Zero-point energy of ²⁷Al²⁸Si⁻ from local energies

The ³Π state of ²⁷Al²⁸Si⁻, not rotating and with electron spin ignored, is modelled in cm⁻¹ on the whole line by

H = −2.406 d²/dx² + V, V = 19110y² + 900y³ + 400y⁴, y = 1 − e⁻ˣ < 1.

Here x = 1.4(r − 2.338) for a bond length r in Å, and the reduced mass 13.735 u gives the kinetic coefficient K = 2.406. V was fitted to CCSD(T)/def2-TZVPPD energies from 2.06 to 2.75 Å (rms error 3 cm⁻¹ about its unrounded minimum) and made to keep a single well outside that range; the rounded numbers define H.

Enclose the lowest eigenvalue E₀, and test the spectroscopic formulas for ²⁷Al²⁸Si⁻ against it. All claims are about this model, not about experiment.

Bounds, including any figure marked "at least", are rounded outwards (lower ones down, upper ones up). Slacks and percentages come from the printed numbers.

Expanding, V = 19110(x² − 0.9529x³ + 0.5336x⁴ + …). Perturbation theory then gives levels Y₀₀ + ωₑ(v + ½) − ωₑxₑ(v + ½)², with ωₑ = 2√(2.406·19110) = 428.852702, ωₑxₑ = 2.170496 and Dunham's constant Y₀₀ = 0.003554.

A Morse curve D(y − η)² has levels (2v + 1)√(KD)(1 − η) − K(v + ½)². With D = 18613 and η = −0.00028, V minus that curve is about −0.001459 − 10.42y + 497y² + 900y³ + 400y⁴, which is at least −0.056 (lowest at y = 0.010). So

E₀ ≥ √(2.406·18613)·1.00028 − 2.406/4 − 0.056 ≥ 211.02.

For A = d/dx + W(y), H = K A†A + U with U = V − KW² + K(1 − y)dW/dy, so E₀ ≥ min U. A linear W repeats the Morse comparison. A term wy² in W would cancel the 900y³ at w ≈ 2.10, and keeps U bounded below for |w| < √(400/2.406) = 12.9. Take

W = −0.47646 + 89.12y + 2.097y²,
U ≈ 213.8765 − 0.004258y − 4.636y² + 0.7111y³ + 389.4y⁴.

U has minima 213.8627 at y = −0.078 and 213.8627 at y = 0.077, so E₀ ≥ 213.862. That removes 99% of the Morse bound's slack. It is still 0.025 under the best upper bound below, 213.8871780. In an uncertified grid solution the discarded K⟨A†A⟩ accounts for under 10⁻⁵ cm⁻¹, and the rest is the mean of U above the bound.

From above, take φ = exp(−88.64x − 89.1e⁻ˣ). Integrating by parts, 178.2⟨yⁿ⁺¹⟩ = (0.92 − n)⟨yⁿ⟩ + n⟨yⁿ⁻¹⟩, so ⟨y⟩ = 0.005163, ⟨y²⟩ = 0.00560935455, ⟨y³⟩ = 2.3947×10⁻⁵ and ⟨y⁴⟩ = 9.4154×10⁻⁵. The kinetic energy is 2.406·88.64/2, and

E₀ ≤ ⟨H⟩ ≈ 106.633920 + 107.194765 + 0.021552 + 0.037662, at most 213.88790.

The local energy Hφ/φ ≈ 213.865 − 17.15y + 9.223y² + 900y³ + 400y⁴ has variance σ² = 0.85606. Also V ≥ 18600y², which puts E₁ above 629.2. Temple's inequality, E₀ ≥ ⟨H⟩ − σ²/(E₁ − ⟨H⟩), then lowers ⟨H⟩ by 0.85606/(629.2 − 213.88790) ≈ 0.002061, to E₀ ≥ 213.88583.

Now multiply φ by a polynomial F(y). Any positive ψ gives Barta's bound E₀ ≥ min Hψ/ψ, which is the factorization with W = −ψ′/ψ; a linear program chooses F for it. Temple's bound uses the F of lowest energy (Ritz's). Each slack is the distance below 213.8871780, relative to the anharmonic shift |E₀ − ωₑ/2| = 0.539.

degree ≤ | Barta | slack | Temple | slack | Ritz (upper) | time
0 | −812.41 | 190000% | 213.88583 | 0.25% | 213.88790 | 200 ms
2 | 211.85 | 378% | 213.8858 | 0.26% | 213.88784 | 400 ms
4 | 213.805 | 15% | 213.8871759 | 0.00039% | 213.8871784 | 500 ms
6 | 213.8837 | 0.65% | 213.8871779 | 1.9×10⁻⁵% | 213.8871780 | 700 ms
8 | 213.887108 | 0.013% | 213.8871779 | 1.9×10⁻⁵% | 213.8871780 | 3.7 s

Barta's certificate for degree ≤ 6 is F = 1 + 0.016584y − 0.00317y² − 0.6995y³ − 0.768y⁴ − 0.487y⁵ + 0.95y⁶. Its local energy dips to 213.88376 at y = −0.151, 213.88377 at y = −0.014 and 213.88378 at y = 0.110, while φ has an rms width of 0.075 in y. Sturm's theorem shows that neither F nor (H − 213.8837)(Fφ)/φ has a root with y ≤ 1.

Barta's bound passes Temple's for φ alone at degree 8. For ²⁷Al²⁸Si⁻ the best enclosure is 213.8871779 ≤ E₀ ≤ 213.8871780 cm⁻¹. Hence ωₑ/2 = 214.426 is too high by at least 0.53, ωₑ/2 − ωₑxₑ/4 = 213.88373 is too low by at least 0.0034 and ωₑ/2 − ωₑxₑ/4 + Y₀₀ = 213.887281 is too high by at least 0.00010.

Gaps and ratios use the printed bounds unless stated. Intermediate decimals and uncertified values are each rounded from full precision. The final lower bound is the table's at degree 6, and the worked certificates are lower rungs.